Consistent marginals for a spin-½ chain with XZ and YY terms

Each site n ∈ ℤ has a spin ½, with Pauli matrices Xₙ, Yₙ, Zₙ, and

H = Σₙ [−XₙZₙ₊₁ + YₙYₙ₊₁].

Bound the ground-state energy per site, e, by requiring a cluster's density matrix to look translation invariant.

Gaps and percentages come from the printed, rounded numbers, unless stated otherwise.

On sites 1…4, sharing each term equally among its copies gives

K = −(1/3) (X₁Z₂ + X₂Z₃ + X₃Z₄) + (1/3) (Y₁Y₂ + Y₂Y₃ + Y₃Y₄),

whose translates add up to H. The lowest of the 16 levels of K is −1.4593. The lowest is a root of 81λ⁴ − 180λ² + 16. So e ≥ −1.4593 (bounds are verified and rounded outwards). Averaged over translations, the true state has the same reduced density matrix (marginal) on sites 1, 2, 3 and on 2, 3, 4, and minimizing ⟨K⟩ under that condition raises the bound to −1.3661. To see what matters, each row below requires one more operator to have the same mean on all its copies in the cluster. Each was picked for its gain and simplicity, from up to 13 tried at that step.

operator | copies' means in the previous optimal density matrix | e ≥ | part of the full gain so far
XₙZₙ₊₁ | 0.86, 0.28, 0.86 | −1.3693 | 97%
YₙYₙ₊₁ | −0.799, −0.758, −0.799 | −1.3661 | 100%

The multipliers of these conditions add terms that cancel between translates. Rounded, they give the certificate

K′ = −0.25 X₁Z₂ − 0.5 X₂Z₃ − 0.25 X₃Z₄ + 0.25 Y₁Y₂ + 0.5 Y₂Y₃ + 0.25 Y₃Y₄.

The lowest of the 16 levels of K′ is −(1 + √3)/2 ≈ −1.36603. So e ≥ −1.3661.

On sites 1…5, equal shares give −1.3224, and equal marginals on 1…4 and on 2…5 give −1.2853.

operator | copies' means in the previous optimal density matrix | e ≥ | part of the full gain so far | lost if only this row is dropped (from unrounded values)
YₙYₙ₊₁ | −0.88, −0.68, −0.68, −0.88 | −1.2938 | 77% | 22%
XₙZₙ₊₁ | 0.58, 0.48, 0.48, 0.58 | −1.2867 | 96% | 13%
ZₙXₙ₊₁Xₙ₊₂Zₙ₊₃ | −0.455, −0.477 | −1.2863 | 97% | 3%
ZₙXₙ₊₁ | −0.513, −0.508, −0.511, −0.504 | −1.2856 | 99% | 2%

Rounded, the multipliers of these conditions give

K″ = −0.095 X₁Z₂ − 0.41 X₂Z₃ − 0.205 X₃Z₄ − 0.29 X₄Z₅ + 0.17 Y₁Y₂ + 0.72 Y₃Y₄ + 0.11 Y₄Y₅ + 0.085 Z₁X₂X₃Z₄ − 0.085 Z₂X₃X₄Z₅ − 0.095 Z₁X₂ + 0.11 Z₂X₃ − 0.09 Z₃X₄ + 0.075 Z₄X₅.

The lowest of the 32 levels of K″ is −1.2857. So e ≥ −1.2857. The last row's −1.2856 uses the multipliers before rounding, and the full −1.2853 uses all the conditions, in separate certificates.

Matrix-product states of bond dimension χ give e ≤ −1.164 (χ = 2), −1.224 (χ = 4), −1.234 (χ = 8) and −1.235 (χ = 16 to 32). The best product state found has −1.000, so the correlation energy is about 0.235. The table's three lower bounds impose no condition, equal means for the terms of H, and equal marginals. The gap from the third to −1.235 is given relative to the correlation energy.

cluster | states | no condition | terms of H | marginals | gap | time
1, 2 | 4 | −2 | −2 | −2 | 326% | 0.01 s
1, 2, 3 | 8 | −1.3661 | −1.3661 | −1.3661 | 56% | 0.01 s
1…4 | 16 | −1.4593 | −1.3661 | −1.3661 | 56% | 0.02 s
1…5 | 32 | −1.3224 | −1.2867 | −1.2853 | 21% | 0.03 s
1…6 | 64 | −1.360 | −1.2863 | −1.2853 | 21% | 0.1 s
1…7 | 128 | −1.301 | −1.262 | −1.261 | 11% | 3 s

Hence −1.261 ≤ e ≤ −1.235. The lower bound comes from the marginals on sites 1…7, by a separate certificate that is not printed. On sites 1…7, operators outside H close 4% of the gap left at −1.262.

uncertified mean | optimum on 4 spins | on 7 | trial state
XₙZₙ₊₁ | 0.577 | 0.487 | 0.441
YₙYₙ₊₁ | −0.789 | −0.773 | −0.794

The optimum has entropy under 0.01 bits on sites 1…4 but 1.00 on 1, 2, 3, a drop that no translation-invariant state can have. On 1…7 the drop is 0.31 bits.

With coefficient g on O = YₙYₙ₊₁, equal marginals within sites 1…6 and freshly optimized trial states with χ ≤ 16 give:

g | e ≥ | e ≤ | product state | gap | ⟨O⟩ at the optimum | in the trial state
0.25 | −0.790 | −0.751 | −0.500 | 16% | −0.536 | −0.505
0.5 | −0.935 | −0.888 | −0.500 | 12% | −0.623 | −0.592
1 | −1.2853 | −1.235 | −1.000 | 21% | −0.774 | −0.794
1.5 | −1.699 | −1.662 | −1.500 | 23% | −0.870 | −0.898
2 | −2.148 | −2.123 | −2.000 | 20% | −0.922 | −0.940